The transverse-field Ising model on a ring of 7 with one edge capped, at Γ = 4

With Pauli matrices on 8 sites, H = C − Γ Σ Xᵢ and C = Σ J ZᵢZⱼ over 9 bonds:
J = 1 on 1–2, 1–7, 1–8, 2–3, 2–8, 3–4, 4–5, 5–6, 6–7
Bound the lowest energy E₀.

Bounds are rounded outwards (lower ones down, upper ones up), and the values g(b) are rounded down before they are summed. Errors come from the printed bounds.

C is least, −7, in 2 configurations, such as {1,2,4,6} down, which frustrates 1–2. So −7 − 8×4 = −39 ≤ E₀ ≤ −32, the energy with every X = 1. Give each site half of its bonds' energy, of size at most ½Σ|J|. Xᵢ anticommutes with that, so E₀ ≥ −6×√(4² + 1²) − 2×√(4² + 1.5²) ≥ −33.283.

No off-diagonal element is positive, so E₀ ≥ min Hψ/ψ over configurations, for any ψ > 0 (Barta). Take ψ = r^(C/2) with r = 0.887. If flipping site i raises C by 2bᵢ, then Hψ/ψ = Σ g(bᵢ) with g(b) = −b/2 − 4×0.887ᵇ, which is at least −4.292 at b = 3, −4.148 at 2, −4.048 at 1, −4 at 0, −4.01 at −1, −4.085 at −2, −4.232 at −3. The worst configuration at each value of C:
C | configurations | down spins of the worst | Hψ/ψ
−7 | 2 | {1,2,4,6} | 6g(2) + 2g(1) ≥ −32.984
−5 | 24 | {1,4,6} | g(3) + 4g(2) + 2g(0) + g(−1) ≥ −32.894
−3 | 32 | {3,5,7} | 5g(2) + 2g(−1) + g(−2) ≥ −32.845
−1 | 80 | {2,4} | g(3) + 2g(2) + 2g(0) + g(−1) + 2g(−2) ≥ −32.768
1 | 60 | {4,6} | 3g(2) + 2g(0) + g(−2) + 2g(−3) ≥ −32.993
3 | 24 | {1} | g(3) + 2g(0) + g(−1) + 4g(−2) ≥ −32.642
5 | 32 | {4} | g(2) + 2g(0) + 3g(−2) + 2g(−3) ≥ −32.867
9 | 2 | {} | 6g(−2) + 2g(−3) ≥ −32.974
So Barta's bound is E₀ ≥ −32.993.

The eigenvector certifies −32.54259 ≤ E₀ ≤ −32.54258. It has mean X ≈ 0.98, and weight ≈ 0.018 on the 2 minima of C. Optimized Barta and Rayleigh bounds, with sizes counted after symmetry, and errors from that upper end relative to the 0.54258 that it gains below −32:
  log ψ ∝ C (1 parameter): −32.986 (82%) and −32.5401 (0.46%)
  a weight per bond (5 parameters): −32.868 (60%) and −32.5406 (0.36%)
  + ZᵢZⱼ at distance 2 (10 parameters): −32.573 (5.6%) and −32.54255 (<0.01%)
  + all ZᵢZⱼ (16 parameters): −32.5513 (1.6%) and −32.54257 (<0.01%)
  + any function of each bᵢ (17 parameters): −32.5461 (0.65%) and −32.54258 (<0.01%)
Minimizing ⟨H⟩ subject only to ⟨O†O⟩ ≥ 0 needs no enumeration. It gives −32.5479 (0.98%; 53 moments) with O spanned by 1 and single Paulis, −32.5479 (0.98%; 94 moments) with bond ZZ too and −32.54259 (<0.01%; 469 moments, 0.2 s) with all bond strings.

The two simple lower bounds at other fields, each retuned, with wC shared out among the sites and the rest bounded by C's minimum:
Γ | w | anticommutation ≥ | r | Barta ≥ | E₀ ≤
0.25 | 0.3 | −8.28 | 0.43 | −7.50 | −7.15
1 | 1 | −12.10 | 0.675 | −11.09 | −10.02
3 | 1 | −25.69 | 0.855 | −25.29 | −24.71
10 | 1 | −80.53 | 0.9519 | −80.41 | −80.22